Bounds on ground-state correlations in the spinless t–V model on the square lattice of columnar dimers at n = 1/4

Spinless fermions move on an infinite two-dimensional lattice with sites A and B in each cell. Each cell's bonds, with the far end's cell offset in brackets, are of three types:
  α (dimers): A–B, with t = 1, V = 4
  β (between dimers): B–A(1,0), with t = 0.8, V = 3.2
  γ (between dimers): A–A(0,1), B–B(0,1), with t = 0.8, V = 3.2
Each site has four bonds.

  H = Σ_bonds [−t T_ij + V n_i n_j],

with T_ij = c†_i c_j + h.c. and n_i = c†_i c_i. There are n = 1/4 fermions per site, or 1/2 per cell, and e is the ground-state energy per site. What can be proved about ⟨n(A00) n(B00)⟩ and ⟨T(A00,B00)⟩ and about other local means, in any ground state averaged over the translations and point symmetries of H? Sites are named by position, so B10 is site B of cell (1,0).

Bounds and proved ranges are rounded outwards (lower ends down, upper ends up), and a tiny safety margin can shift even round values. Percentages and ratios come from the printed numbers.

The state's expectation values (moments) have the given density, and obey four more kinds of constraint. Minimizing and maximizing a mean over all symmetric moments that do so is a semidefinite program, whose dual certifies the range.

Positivity: ⟨O†O⟩ ≥ 0 for every O on one bond, and for all linear combinations of the following. Operators are taken from windows: those of radius 0 to 3, counted in bonds, around the site A00 hold 1, 5, 13 and 25 sites. The largest supplies c_i. That of radius 2 supplies n_i; c†_i c_j; c_i c_j; ñ_i c_j. Here a pair i, j is a bond; ñ_i = n_i − ½. Adjoints are included. Positivity is also imposed for all O on the sites A00 B00 A01 B01 A10 A11. These involve 550 moments and give e ≥ −0.502.

Energy: a ground state lies below every trial state. Uncorrelated sites, filled at random, have energy 0.425. A Hartree–Fock state in a doubled cell (densities that differ by up to 0.37 on equivalent sites) gives e ≤ −0.376. Separate strips holding 7/8 of the bonds, in matrix-product states of bond dimension 50, give e ≤ −0.361. So the moments' energy is held below −0.376.

Stationarity: ⟨[H, O]⟩ = 0 for every number-conserving O. A search among O of low degree gave seven independent equations with no new moments.

Stability: the state is a ground state of H − μN for some chemical potential μ, so ⟨O†[H − μN, O]⟩ ≥ 0. This is imposed for linear combinations of one-site operators from the window of radius 2. Since μ is unknown, they have to conserve N. For Hermitian O it is the sum rule ⟨[O, [H, O]]⟩ ≥ 0:
  O = n(A10) gives ⟨T(A10,B10)⟩ + 1.6⟨T(A10,A11)⟩ + 0.8⟨T(B00,A10)⟩ ≥ 0.

The table has the proved ranges as constraints are added, and then as some are weakened again.
constraints | ⟨n(A00) n(B00)⟩ | ⟨T(A00,B00)⟩ | seconds
single bonds and energy | 0.000 to 0.159 | −0.449 to 0.501 | <0.1
positivity and energy | 0.000 to 0.067 | −0.027 to 0.501 | 2
+ stationarity | 0.000 to 0.067 | −0.022 to 0.501 | 2
+ stability | 0.000 to 0.067 | −0.022 to 0.501 | 2
no energy ceiling | 0.000 to 0.251 | −0.120 to 0.501 | 2
no energy ceiling and no stability | 0.000 to 0.251 | −0.501 to 0.501 | 2
For ⟨n(A00) n(B00)⟩, stationarity leaves the range as it is. With no ceiling it is 3.7 times as wide. For ⟨T(A00,B00)⟩, stationarity narrows the range hardly at all. With no ceiling it is 1.2 times as wide, and there stability cuts 38% of the range.

With all constraints, the proved ranges are these, beside uncertified values.
mean | bonds apart | proved range | best trial state
⟨T(A00,B00)⟩ | 1 | −0.022 to 0.501 | 0.480
⟨T(A00,A01)⟩ | 1 | 0.038 to 0.436 | 0.206
⟨T(B00,A10)⟩ | 1 | −0.115 to 0.499 | 0.173
⟨T(B01,A10)⟩ | 2 | −0.132 to 0.331 | 0.053
⟨T(A00,A02)⟩ | 2 | −0.271 to 0.341 | 0.000
⟨T(A00,B01)⟩ | 2 | −0.086 to 0.346 | 0.193
⟨T(A00,A10)⟩ | 2 | −0.235 to 0.343 | 0.075
⟨n(A00) n(B00)⟩ | 1 | 0.000 to 0.067 | 0.003
⟨n(A00) n(A01)⟩ | 1 | 0.000 to 0.054 | 0.018
⟨n(B00) n(A10)⟩ | 1 | 0.000 to 0.085 | 0.021
⟨n(B01) n(A10)⟩ | 2 | 0.000 to 0.185 | 0.096
⟨n(A00) n(A10)⟩ | 2 | 0.000 to 0.191 | 0.026
⟨n(A00) n(A02)⟩ | 2 | 0.000 to 0.205 | 0.096
⟨n(A00) n(B01)⟩ | 2 | 0.000 to 0.176 | 0.019

The energy itself is known to 16% of the 0.801 gained over the uncorrelated sites: −0.502 ≤ e ≤ −0.376.